The sixth electron miniband of an InAs/InP superlattice with ten layers in 35.5 nm

At zero in-plane momentum, an electron's envelope u(z) has H = −(d/dz) p (d/dz) + V, with p = (38.1/m) meV nm² for a relative mass m. These model layers repeat without end:

layer | material | d (nm) | V (meV) | m
1 | InP | 2 | 600 | 0.08
2 | InAs | 6 | 0 | 0.023
3 | InP | 2 | 600 | 0.08
4 | InAs | 4 | 0 | 0.023
5 | InP | 2 | 600 | 0.08
6 | InAs | 4 | 0 | 0.023
7 | InP | 3.5 | 600 | 0.08
8 | InAs | 5 | 0 | 0.023
9 | InP | 1 | 600 | 0.08
10 | InAs | 6 | 0 | 0.023

Enclose miniband 6 for all Bloch vectors, in meV.

All bounds are rounded outwards (lower ones down, upper ones up). Widths, gaps and percentages come from the printed bounds.

A free (Neumann) cut lets u jump, so it can only lower the levels. A hard (Dirichlet) one forces u = 0, and can only raise them. Neither leaves any dependence on the Bloch vector. Cutting all ten interfaces leaves boxes with levels V + p(jπ/d)², from j = 0 if free and j = 1 if hard. Here p ≈ 476.25, 1656.52, 476.25, 1656.52, 476.25, 1656.52, 476.25, 1656.52, 476.25, 1656.52 and pπ²/d² ≈ 1175.1, 454.14, 1175.1, 1021.8, 1175.1, 1021.8, 383.71, 653.97, 4700.4, 454.14. Rounded outwards, the free levels start 0, 0, 0, 0, 0, 454, 454 and the hard ones 455, 455, 654, 984, 1022, 1022, 1776.

Cutting through the middles of layers 1, 3, 5, 7 and 9 leaves five wells.

between layers | lowest free levels ≥ | lowest hard levels ≤
1 and 3 | 101.3, 509.3 | 147.8, 705.5, 1806.2
3 and 5 | 151.4, 789.7 | 237.1, 1246.8
5 and 7 | 164.1, 742.4 | 216.5, 1106.6
7 and 9 | 111.4, 627.6 | 201.0, 949.1
9 and 1 | 85.1, 500.3, 1271.8 | 173.1, 796.0

Sorted, these put miniband 6 in [500.3, 705.5] and miniband 7 above 509.3, which doesn't separate them.

Each level is certified by a count. A layer's solution with end values u and w gives ⟨H − E⟩ = a(u² + w²) − 2buw, where q = √(|E − V|/p), a = pq cot qd and b = pq/sin qd (hyperbolic if E < V). Adding these forms gives an exact Schur complement, a cyclic matrix in which neighbouring interfaces couple by −b (the last by +b if u is antiperiodic). So the levels below E number Σ ⌊qd/π⌋, over layers with E > V, plus that matrix's negative pivots (Wittrick–Williams).

By Floquet theory the bottom of miniband 6 is the sixth antiperiodic level. At E = 548.7, with p and q unrounded in the later columns:

layer | E − V | q | qd | a | b
1 | −51.3 | 0.3282 | 0.656 | 271.381 | 221.847
2 | 548.7 | 0.5755 | 3.453 | 2960.009 | −3109.756
3 | −51.3 | 0.3282 | 0.656 | 271.381 | 221.847
4 | 548.7 | 0.5755 | 2.302 | −855.480 | 1280.929
5 | −51.3 | 0.3282 | 0.656 | 271.381 | 221.847
6 | 548.7 | 0.5755 | 2.302 | −855.480 | 1280.929
7 | −51.3 | 0.3282 | 1.149 | 191.241 | 110.189
8 | 548.7 | 0.5755 | 2.878 | −3527.889 | 3654.440
9 | −51.3 | 0.3282 | 0.328 | 493.228 | 467.806
10 | 548.7 | 0.5755 | 3.453 | 2960.009 | −3109.756

From the interface before layer 1, the diagonal is 3231.390, 3231.390, 3231.390, −584.099, −584.099, −584.099, −664.239, −3336.648, −3034.661, 3453.237 and the corner entry −3109.756. These rounded entries have pivots 3231, 3216, 225, −803, 1458, −618, 1991, −3343, 961, 0.59, of the same signs as the exact ones, so the count is 2 + 3 = 5 and the bottom is above 548.7.

The top of miniband 6 is the sixth periodic level. At E = 549.8:

layer | E − V | q | qd | a | b
1 | −50.2 | 0.3247 | 0.649 | 270.687 | 222.180
2 | 549.8 | 0.5761 | 3.457 | 2928.220 | −3079.809
3 | −50.2 | 0.3247 | 0.649 | 270.687 | 222.180
4 | 549.8 | 0.5761 | 2.304 | −860.319 | 1284.875
5 | −50.2 | 0.3247 | 0.649 | 270.687 | 222.180
6 | 549.8 | 0.5761 | 2.304 | −860.319 | 1284.875
7 | −50.2 | 0.3247 | 1.136 | 190.146 | 110.669
8 | 549.8 | 0.5761 | 2.881 | −3572.285 | 3697.564
9 | −50.2 | 0.3247 | 0.325 | 492.867 | 467.985
10 | 549.8 | 0.5761 | 3.457 | 2928.220 | −3079.809

From the interface before layer 1, the diagonal is 3198.907, 3198.907, 3198.907, −589.632, −589.632, −589.632, −670.173, −3382.139, −3079.418, 3421.087 and the corner entry 3079.809. These rounded entries have pivots 3199, 3183, 219, −815, 1437, −624, 1976, −3388, 956, −0.097, of the same signs as the exact ones, so the count is 2 + 4 = 6 and the top is below 549.8.

Bisecting on the same count gives the levels for each choice of cut:

cut at | bottom ≥ | top ≤ | excess over the last row's width | time
every interface | 454 | 1022 | 5.3×10⁴% | –
every barrier | 500.3 | 705.5 | 1.9×10⁴% | 1.3 s
middle of layer 1 only | 547.6 | 622.7 | 6985% | 0.1 s on average
middle of layer 2 only | 215 | 587 | 3.5×10⁴% | –
middle of layer 3 only | 525.8 | 565.3 | 3626% | –
middle of layer 4 only | 221 | 624 | 3.8×10⁴% | –
middle of layer 5 only | 548.22 | 550.34 | 100% | –
middle of layer 6 only | 223 | 628 | 3.8×10⁴% | –
middle of layer 7 only | 546.43 | 551.79 | 406% | –
middle of layer 8 only | 213 | 624 | 3.9×10⁴% | –
middle of layer 9 only | 518.7 | 576.6 | 5362% | –
middle of layer 10 only | 213 | 583 | 3.5×10⁴% | –
no cut | 548.74 | 549.80 | – | 0.1 s

The free cut in layer 9 loses about 30 at the bottom. Adding γu² just after it and subtracting γu² just before it changes nothing in the uncut crystal, but makes the bound 537.75 at γ = 160, 548.46 at γ = 330 and 387.76 at γ = 650 meV nm. These γ are chosen from the uncut crystal's edge state, as about half, once and twice its p(du/dz)/u ≈ 326 there.

With no cut, the bottom is also at most 548.75 and the top at least 549.79, so the width lies in [1.04, 1.06]. Miniband 5 ends in [213.08, 213.09], so the gap below lies in [335.65, 335.67]. Miniband 7 starts in [627.97, 627.98], so the gap above lies in [78.17, 78.19].